Thermal magnetization of the spin-½ anisotropic XY model in a field on the alternating chain at T = 5

The infinite alternating chain has sites A and B in each cell (x). With a bare letter meaning cell 0, the bonds of type 1 are the translates of A–B; those of type 2 are the translates of A–B(−1). Each site has Pauli matrices X, Y, Z, and H is the sum of 2 XᵢXⱼ + YᵢYⱼ over bonds of type 1, −XᵢXⱼ − (1/2) YᵢYⱼ over bonds of type 2 and −Zᵢ over sites. Bound ⟨Z₁⟩, where spin 1 is on A, in any equilibrium state at temperature T = 5 that has all of H's symmetries.

Bounds are rounded outwards (lower ones down, upper ones up), unless marked "about". Gaps come from the printed numbers.

In equilibrium no local operator a can lower the free energy, which gives the energy–entropy balance ⟨a†[H,a]⟩/T ≥ ⟨a†a⟩ ln(⟨a†a⟩/⟨aa†⟩). The right side is convex, and so at least its tangent (1 + t)⟨a†a⟩ − c⟨aa†⟩ whenever c ≥ eᵗ.

Number the nearby sites 2 = B, 3 = B(−1), 4 = A(1). Then [H, X₁] = −2iZ₁Y₂ + iZ₁Y₃ − 2iY₁ and [H, Z₁] = −4iY₁X₂ + 2iX₁Y₂ + 2iY₁X₃ − iX₁Y₃, and so on. Symmetry, with complex conjugation, reduces the averages needed below to m₁ = ⟨Z₁⟩, m₂ = ⟨Z₁Z₂⟩, m₃ = ⟨X₁X₂⟩, m₄ = ⟨Y₁Y₂⟩, m₅ = ⟨Y₁Y₃⟩, m₆ = ⟨Y₁Z₂Y₃⟩, m₇ = ⟨X₁X₃⟩, m₈ = ⟨X₁Z₂X₃⟩, m₉ = ⟨Y₂Y₃⟩, m₁₀ = ⟨X₂X₃⟩, m₁₁ = ⟨Z₁Y₂Y₃⟩ and m₁₂ = ⟨Z₁X₂X₃⟩. Each inequality is scaled to whole numbers.

For a lower bound:
a = X₁X₂ + iX₁Y₂ + iY₁X₂ − Y₁Y₂ has ⟨a†a⟩ = 4 − 8m₁ + 4m₂, ⟨aa†⟩ = 4 + 8m₁ + 4m₂ and ⟨a†[H,a]⟩ = −16 + 32m₁ − 16m₂ − 4m₃ + 4m₄ + 4m₅ − 4m₆ + 8m₇ − 8m₈, and with t = 0, c = 1 gives −4 + 28m₁ − 4m₂ − m₃ + m₄ + m₅ − m₆ + 2m₇ − 2m₈ ≥ 0.
a = X₂ + iY₂ + Z₁X₂ + iZ₁Y₂ has ⟨a†a⟩ = 4 − 4m₂, ⟨aa†⟩ = 4 + 8m₁ + 4m₂ and ⟨a†[H,a]⟩ = −8 + 8m₂ − 12m₃ − 12m₄ + 4m₅ + 8m₇, and with t = 1/2, c = 5/3 gives −7 + 100m₁ + 107m₂ − 18m₃ − 18m₄ + 6m₅ + 12m₇ ≥ 0.
a = −iY₂ + X₁Z₂ + iY₁ − Z₁X₂ has ⟨a†a⟩ = 4 − 4m₂ − 4m₃ − 4m₄, ⟨aa†⟩ = 4 + 4m₂ + 4m₃ − 4m₄ and ⟨a†[H,a]⟩ = 16 − 16m₂ − 16m₃ − 16m₄ + 4m₅ + 8m₇ − 4m₉ − 8m₁₀, and with t = 3/2, c = 9/2 gives 14 + 31m₂ + 31m₃ − 14m₄ + m₅ + 2m₇ − m₉ − 2m₁₀ ≥ 0.
The positive operator (1 − Z₂)(1 − Y₁Y₃) gives 1 − m₁ − m₅ + m₆ ≥ 0.
The positive operator (1 − Z₂)(1 − X₁X₃) gives 1 − m₁ − m₇ + m₈ ≥ 0.
Added with weights 41, 1, 2, 41, 82, these make −20 + 1125m₁ + 5m₂ + 3m₃ − 5m₄ + 8m₅ + 16m₇ − 2m₉ − 4m₁₀ ≥ 0. As no m exceeds 1 in size, m₁ ≥ −23/1125, about −0.020.

For an upper bound:
a = X₂ − iY₂ − X₁ + iY₁ has ⟨a†a⟩ = 4 + 4m₁ − 2m₃ − 2m₄, ⟨aa†⟩ = 4 − 4m₁ − 2m₃ − 2m₄ and ⟨a†[H,a]⟩ = 8 − 4m₁ − 12m₂ − 12m₃ − 8m₄ + 2m₅ + 4m₇ + 2m₁₁ + 4m₁₂, and with t = 1/2, c = 5/3 gives 34 − 202m₁ − 36m₂ − 41m₃ − 29m₄ + 6m₅ + 12m₇ + 6m₁₁ + 12m₁₂ ≥ 0.
a = X₁X₂ − iX₁Y₂ − iY₁X₂ − Y₁Y₂ has ⟨a†a⟩ = 4 + 8m₁ + 4m₂, ⟨aa†⟩ = 4 − 8m₁ + 4m₂ and ⟨a†[H,a]⟩ = 16 + 32m₁ + 16m₂ − 4m₃ + 4m₄ + 4m₅ + 4m₆ + 8m₇ + 8m₈, and with t = 3/2, c = 9/2 gives 14 − 62m₁ + 14m₂ − m₃ + m₄ + m₅ + m₆ + 2m₇ + 2m₈ ≥ 0.
a = −iY₂ + X₁Z₂ − iY₁ + Z₁X₂ has ⟨a†a⟩ = 4 + 4m₂ − 4m₃ + 4m₄, ⟨aa†⟩ = 4 − 4m₂ + 4m₃ + 4m₄ and ⟨a†[H,a]⟩ = 16 + 16m₁ + 16m₂ − 16m₃ + 16m₄ + 4m₅ + 8m₇ + 4m₉ − 8m₁₀, and with t = 3/2, c = 9/2 gives 14 + 4m₁ − 31m₂ + 31m₃ + 14m₄ + m₅ + 2m₇ + m₉ − 2m₁₀ ≥ 0.
Added with weights 2, 12, 3, these make 278 − 1136m₁ + 3m₂ − m₃ − 4m₄ + 27m₅ + 12m₆ + 54m₇ + 24m₈ + 3m₉ − 6m₁₀ + 12m₁₁ + 24m₁₂ ≥ 0. As no m exceeds 1 in size, m₁ ≤ 28/71, about 0.394.

Imposing this for every a on k connected sites, at 12 equally spaced t up to ±1.1, with stationarity and positive density matrices on k + 1 sites, is a semidefinite program. Gaps are relative to a 14-site cluster's uncertified 0.18.
k | shapes of k sites | unknown averages | m₁ ≥ | m₁ ≤ | gap | time
1 | 1 | 7 | −0.128 | 0.380 | 282% | 0.1 s
2 | 2 | 17 | 0.110 | 0.232 | 68% | 0.3 s
3 | 1 | 67 | 0.148 | 0.204 | 31% | 1 s

At k = 3, the range is [−0.901, 0.901] without the balance inequalities, [0.143, 0.369] with only the negative t, [0.117, 0.204] with only the positive t, and [0.146, 0.207] with four t up to ±0.9. Leaving out stationarity gives [0.139, 0.210]. At other temperatures, with the t spaced to suit, it is [0.047, 0.052] at T = 20, [0.090, 0.104] at T = 10, [0.173, 0.343] at T = 5/2 and [0.114, 0.440] at T = 5/4.